Ranking five arrangements of LiHeH⁴⁺ at R = 0.8 bohr

Two electrons move in the continuum around fixed charges Z = 3, 2 and 1. In atomic units Ĥ is the sum of h = −∇²/2 − ΣZ/r for each electron and the Coulomb energies among the electrons and among the centres. With R = 0.8, the shapes are:
(a) Li and H are each a distance R from He, at an angle of 90° (Cs)
(b) He and H are each a distance R from Li, at an angle of 120° (Cs)
(c) Li and He are each a distance R from H, at an angle of 120° (Cs)
(d) Li and H are each a distance R from He, at an angle of 120° (Cs)
(e) Li, He and H form an equilateral triangle of side R (Cs)
How are their lowest singlets and triplets ordered?

Bounds are rounded outwards (lower ones down, upper ones up). Widths come from the printed bounds.

Each shape's own Coulomb energy, and certified bounds on its lowest one-electron levels, are:

shape | centres' energy | lower bounds on the levels of h
(a) | 2/0.8 + 6/0.8 + 3/1.1314 ≈ 12.652 | 1a′ −8.229, 2a′ −5.187, 3a′ −3.828
(b) | 3/0.8 + 6/0.8 + 2/1.386 ≈ 12.693 | 1a′ −8.370, 2a′ −4.938, 3a′ −3.817
(c) | 2/0.8 + 3/0.8 + 6/1.3856 ≈ 10.580 | 1a′ −7.366, 2a′ −5.219, 3a′ −3.397
(d) | 2/0.8 + 6/0.8 + 3/1.386 ≈ 12.165 | 1a′ −8.065, 2a′ −5.207, 3a′ −3.601
(e) | 2/0.8 + 3/0.8 + 6/0.8 = 13.75 | 1a′ −8.564, 2a′ −5.151, 3a′ −4.036

The electrons' repulsion is positive, so filling those levels gives a lower bound, called bare. Bazley's bound restores part of the repulsion, by the Cauchy–Schwarz inequality 1/r₁₂ ≥ (Q r₁₂ Q)⁻¹ on a set Q of orbital pairs. Correlated Gaussians give the upper bound. If that lies below Bazley's bound ρ on the next level of the same symmetry (or a later one, if several are treated together), their residual, weighted by the inverse kinetic energy, gives a third lower bound (Temple and Lehmann). The lowest singlet has no node and so is totally symmetric, while for other spins the lower bounds are taken over every symmetry and Gaussians are tried in the likeliest. The leading configurations' weights are uncertified. Energies below include the centres' own, unrounded. Each enclosure's width is divided by the difference between the table's highest and lowest upper bounds, and braces group overlapping enclosures.

singlet | lowest found | bare | Bazley | best enclosure | width
(a) | ¹A′ (1a′)² 97% | −3.807 | −2.230 | [−2.1247954, −2.1247436] | 0.0057%
(b) | ¹A′ (1a′)² 98% | −4.047 | −2.397 | [−2.2824003, −2.2823560] | 0.0049%
(c) | ¹A′ (1a′)² 94% | −4.152 | −2.661 | [−2.5536390, −2.5535526] | 0.0095%
(d) | ¹A′ (1a′)² 97% | −3.965 | −2.411 | [−2.3032202, −2.3031730] | 0.0052%
(e) | ¹A′ (1a′)² 98% | −3.378 | −1.754 | [−1.6464173, −1.6463649] | 0.0058%

So (c) < (d) < (b) < (a) < (e), with (c) the lowest of these by at least 0.2503324. Of 10 comparisons with the upper bounds, the bare bounds settle 0, Bazley's 9 and the best 10. Without the centres' energy the order is (e) < (b) < (a) < (d) < (c).

triplet | lowest found | bare | Bazley | best enclosure | width
(a) | ³A′ 1a′ 2a′ 99% | −0.765 | 0.207 | [0.231320, 0.231610] | 0.013%
(b) | ³A′ 1a′ 2a′ 99% | −0.615 | 0.360 | [0.378964, 0.379347] | 0.017%
(c) | ³A′ 1a′ 2a′ over 99% | −2.005 | −1.212 | [−1.195225, −1.195103] | 0.0054%
(d) | ³A′ 1a′ 2a′ 99% | −1.107 | −0.163 | [−0.141909, −0.141752] | 0.0070%
(e) | ³A′ 1a′ 2a′ over 99% | 0.035 | 1.038 | [1.060276, 1.060712] | 0.019%

So (c) < (d) < (a) < (b) < (e), with (c) the lowest of these by at least 1.053194. Of 10 comparisons with the upper bounds, the bare bounds settle 5, Bazley's 10 and the best 10. Without the centres' energy the order is (e) < (a) < (b) < (d) < (c).